Testing the largest local energy for a sech-type well on the line

(a) A particle on the line has H = −d²/dx² + V with V = −12 sech²x − sech⁶x (ħ²/2m = 1). E₀ is its lowest energy. The ground state has no node, so work among even states. Put y = sech²x ∈ (0, 1], so that y′ = −2y tanh x, tanh²x = 1 − y and V = −12y − y³. Let φ > 0 have −φ′/φ = W, where W = (3y/2 − 4) tanh x. Prove or refute the claim E₀ ≤ sup Hφ/φ.
(b) As in (a), with V = −12 sech²x − 6 sech⁶x (which becomes −12y − 6y³) and W = (−4 − 4y) tanh x.
(c) As in (a), with V = −12 sech²x − 16 sech⁶x (which becomes −12y − 16y³) and W = (4 + 4y) tanh x.

Bounds are rounded outwards (lower ones down, upper ones up). Gaps and percentages come from the rounded numbers as printed.

(a) The local energy is U = Hφ/φ = V + W′ − W². Here
  W′ = 9y²/2 − 7y and W² = 16 − 28y + 57y²/4 − 9y³/4
  U = −16 + 9y − 39y²/4 + 5y³/4
  −55/4 − U = 9/4 − 9y + 39y²/4 − 5y³/4 = (y − 1/2)²(263/32 − 5y/4) + (9/32)(y − 5/6)² ≥ 0
so sup U ≤ −55/4 = −13.75. That would bound E₀ if φ were a trial state, but it is not normalizable.

The other half of Barta's inequality, E₀ ≥ inf U, holds for any other W too, and needs no decay. With W = a tanh x, U = −a² + (a² + a − 12)y − y³, and inf U is largest near a = 3.14. For W = (25/8) tanh x,
  W′ = 25y/8 and W² = 625/64 − 625y/64
  U = −625/64 + 57y/64 − y³
  U + 79/8 = 7/64 + 57y/64 − y³ = (1 − y)(7/64 + y + y²) ≥ 0
so E₀ ≥ −79/8 = −9.875. That exceeds −55/4, so the claim is false.

Upper bound. The state ψ = (sech x)^a has ⟨yⁿ⁺¹⟩/⟨yⁿ⟩ = 2(a + n)/(2a + 2n + 1), and kinetic energy a²/(2a + 1). So ⟨H⟩ = a²/(2a + 1) − 24a/(2a + 1) − 8a(a + 1)(a + 2)/((2a + 1)(2a + 3)(2a + 5)), which has a minimum near a = 3.23, and a = 3 gives E₀ ≤ 9/7 − 72/7 − 160/231 = −2239/231 < −9.692.

So −9.875 ≤ E₀ ≤ −9.692, a gap of 5.5% of the zero-point energy (3.30). Numerically (uncertified) E₀ ≈ −9.7000. On the same scale the lower bound misses it by 5.3%, and the upper by 0.24%.

(b) Here
  W′ = 4y − 12y² and W² = 16 + 16y − 16y² − 16y³
  U = −16 − 24y + 4y² + 10y³
  −16 − U = 24y − 4y² − 10y³ = y(1 − y)(14 + 10y) + 10y ≥ 0
so sup U ≤ −16. That would bound E₀ if φ were a trial state, but it is not normalizable.

With W = ay tanh x, U = −(2a + 12)y + (3a − a²)y² + (a² − 6)y³, and inf U is largest near a = 4.29. For W = 4y tanh x,
  W′ = 12y² − 8y and W² = 16y² − 16y³
  U = −20y − 4y² + 10y³
  U + 113/8 = 113/8 − 20y − 4y² + 10y³ = (y − 19/20)²(15 + 10y) + (47/80 − 21y/40) ≥ 0
so E₀ ≥ −113/8 = −14.125. That exceeds −16, so the claim is false.

Upper bound. The state ψ = (sech x)^a has ⟨yⁿ⁺¹⟩/⟨yⁿ⟩ = 2(a + n)/(2a + 2n + 1), and kinetic energy a²/(2a + 1). So ⟨H⟩ = a²/(2a + 1) − 24a/(2a + 1) − 48a(a + 1)(a + 2)/((2a + 1)(2a + 3)(2a + 5)), which has a minimum near a = 4.32, and a = 4 gives E₀ ≤ 16/9 − 32/3 − 640/143 = −17200/1287 < −13.364.

So −14.125 ≤ E₀ ≤ −13.364, a gap of 16% of the zero-point energy (4.62). Numerically (uncertified) E₀ ≈ −13.3781. On the same scale the lower bound misses it by 16%, and the upper by 0.31%.

(c) Here
  W′ = 12y² − 4y and W² = 16 + 16y − 16y² − 16y³
  U = −16 − 32y + 28y²
  −16 − U = 32y − 28y² = y(32 − 28y) ≥ 0
so sup U ≤ −16. As W → 4 as x → ∞, φ is normalizable and its energy is an average of U, and the claim is true.

With W = ay tanh x, U = −(2a + 12)y + (3a − a²)y² + (a² − 16)y³, and inf U is largest near a = 6.42. For W = (13y/2) tanh x,
  W′ = 39y²/2 − 13y and W² = 169y²/4 − 169y³/4
  U = −25y − 91y²/4 + 105y³/4
  U + 175/8 = 175/8 − 25y − 91y²/4 + 105y³/4 = (y − 11/12)²(203/8 + 105y/4) + (637/1152 − 103y/192) ≥ 0
so E₀ ≥ −175/8 = −21.875.

Upper bound. The state ψ = (sech x)^a has ⟨yⁿ⁺¹⟩/⟨yⁿ⟩ = 2(a + n)/(2a + 2n + 1), and kinetic energy a²/(2a + 1). So ⟨H⟩ = a²/(2a + 1) − 24a/(2a + 1) − 128a(a + 1)(a + 2)/((2a + 1)(2a + 3)(2a + 5)), which has a minimum near a = 6.22, and a = 6 gives E₀ ≤ 36/13 − 144/13 − 14336/1105 = −23516/1105 < −21.281.

So −21.875 ≤ E₀ ≤ −21.281, a gap of 8.9% of the zero-point energy (6.71). Numerically (uncertified) E₀ ≈ −21.2929. On the same scale the lower bound misses it by 8.7%, and the upper bounds −16.000 and −21.281 by 79% and 0.18%.